Josephson array at offset charge 2/5 on the face-centred cubic lattice: moment bootstrap

On the infinite face-centred cubic lattice, each site has a phase θ and an integer charge n = −i∂/∂θ. A site has 12 neighbours. With ν = n − 2/5 and θ_ij = θ_i − θ_j,
H = ½ Σ ν_i² − 0.05 Σ_⟨ij⟩ cos θ_ij.
Bound the ground-state energy per site, e.

Bounds and proved ranges are rounded outwards (lower ends down, upper ends up). Gaps come from the rounded bounds.

A first lower bound is an uncertainty relation. Let C + iS = 0.05 Σ_j exp i(θ − θ_j) around a site, so that C² + S² ≤ 0.36. For A = ν − i(2/3)S, A†A ≥ 0 reads ν² ≥ (2/3)C − (4/9)S². A site's energy is at least ½ν² − ½C ≥ (2/9)C² − (1/6)C − 0.08, so e ≥ −0.11125. Using instead ν² ≥ 0.16 and C ≤ 0.6 gives −0.22.

Trial states give the upper bounds 0.0231 from a mean-field product with ⟨n⟩ = 0.35 and |⟨exp iθ⟩| = 0.63; 0.0224 from a product of clusters of 4 sites.

The bootstrap works with the moments of a large periodic lattice's ground state, which stays a ground state when averaged over the space group, complex conjugation and the global phase. Let 1 be a neighbour of site 0, with a prime for another such neighbour, and average over the choices. Products are Weyl-ordered. Then
e = ½⟨ν²⟩ − 0.3⟨cos(θ₀ − θ₁)⟩.
Minimizing this under constraints that the ground state obeys gives a lower bound. For any operators O, the matrix ⟨O†O′⟩ is positive (positivity), and ⟨[H, O]⟩ = 0 (stationarity). As no O can lower the energy, the matrix G(O, O′) = ½⟨O†[H, O′] + O′†[H, O]⟩ is positive too (stability). For example,
⟨[H, ν₀ exp i(θ₀ − θ₁)]⟩ = −0.025 − 0.275⟨cos(θ₁ − θ₁′)⟩ − ⟨ν₀ν₁ cos(θ₀ − θ₁)⟩ + ⟨ν₀² cos(θ₀ − θ₁)⟩ + 0.025⟨cos(2θ₀ − 2θ₁)⟩ + 0.275⟨cos(2θ₀ − θ₁ − θ₁′)⟩ = 0
G(exp(iθ), exp(iθ)) = 1/2 + ⟨ν⟩
G(exp(−iθ), exp(−iθ)) = 1/2 − ⟨ν⟩
G(exp i(θ₀ − θ₁), exp i(θ₀ − θ₁)) = 1

The first rung is positivity for the operators 1, ν₀, and ν_j and exp ±iθ_0j for the 12 neighbours j of site 0. Later rungs add stationarity and stability, which grow with the moments in use, and these groups of operators (not counting any that the first rung has):
phases (13 operators): exp iθ within one step
doubles (24 operators): exp 2iθ_ij on bonds at site 0
kicks (148 operators): exp iθ_i times 1, ν_i, ν_j or exp iθ_ij, and adjoints, on the same bonds
currents (48 operators): ν_i exp ±iθ_ij there
integers: ⟨O†N(N − 1)O′⟩ is positive for phase factors O, as N = n₀ or n₀ + n_j is a whole number
Each dual certificate is checked in interval arithmetic. Its residual is controlled by a priori bounds from ⟨ν²⟩ ≤ 0.77, which holds because e is at most the energy of n = 0.

Each row keeps the earlier constraints. Where there was a choice, the first column shows the gap that each candidate would leave, and the best was taken. Gaps to 0.0224 are relative to the best trial state's gain over the state n = 0, which is 0.08 − 0.0224 = 0.0576.
gap if added | added | moments | largest matrix | e ≥ | gap | seconds (other candidates excluded)
– | first rung | 20 | 38 | −0.0641 | 150% | 0.02
phases 150%, doubles 129%, kicks 91%, currents 92%, integers 120%, stationarity 150%, stability 150% | kicks | 75 | 74 | −0.0300 | 91% | 0.2
phases 91%, doubles 91%, currents 91%, integers 44%, stationarity 88%, stability 91% | integers | 201 | 74 | −0.0030 | 44% | 0.3
phases 44%, doubles 44%, currents 34%, stationarity 39%, stability 44% | currents | 205 | 86 | 0.0026 | 34% | 0.5
phases 34%, doubles 34%, stationarity 34%, stability 34% | doubles | 219 | 110 | 0.0030 | 34% | 0.6
phases 34%, stationarity 33%, stability 34% | stationarity | 219 | 110 | 0.0032 | 33% | 0.6
phases 33%, stability 33% | phases | 219 | 110 | 0.0032 | 33% | 0.5
– | stability | 232 | 110 | 0.0032 | 33% | 0.6
The last rung has 13 stationarity equations. Its gap is 86% without integers, 39% without currents, 34% without doubles, 34% without stationarity and still 33% without any one of kicks, phases or stability.

Some optimal moments of the first and last rungs follow. They are uncertified, and quantities at an optimum use their unrounded values. Extremizing a moment on the last rung, with the energy held below the best trial state's, proves a range for it. A dash marks a first-rung moment that isn't in e.
moment | first rung | last rung | proved range
⟨ν⟩ | – | −0.06 | −0.24 to 0.16
⟨ν²⟩ | 0.11 | 0.28 | 0.21 to 0.36
⟨cos(θ₀ − θ₁)⟩ | 0.40 | 0.45 | 0.28 to 0.52
⟨ν₀ν₁⟩ | – | −0.03 | −0.07 to 0.09
⟨cos(2θ₀ − 2θ₁)⟩ | – | 0.02 | −0.05 to 0.09
The mean charge ⟨n⟩ = ⟨ν⟩ + 2/5 is strictly between 0 and 1, which excludes a Mott insulator of integer filling. In all, 0.0032 ≤ e ≤ 0.0224.

With kicks, integers, currents, doubles and stationarity added, at other Josephson couplings:
factor | e ≥ | trial state's e | ⟨ν⟩
1/4 | 0.07939 | 0.07954 | −0.401 to −0.384
1/2 | 0.0634 | 0.0714 | −0.36 to 0.05
2 | −0.152 | −0.117 | −0.28 to 0.27
4 | −0.528 | −0.493 | −0.27 to 0.27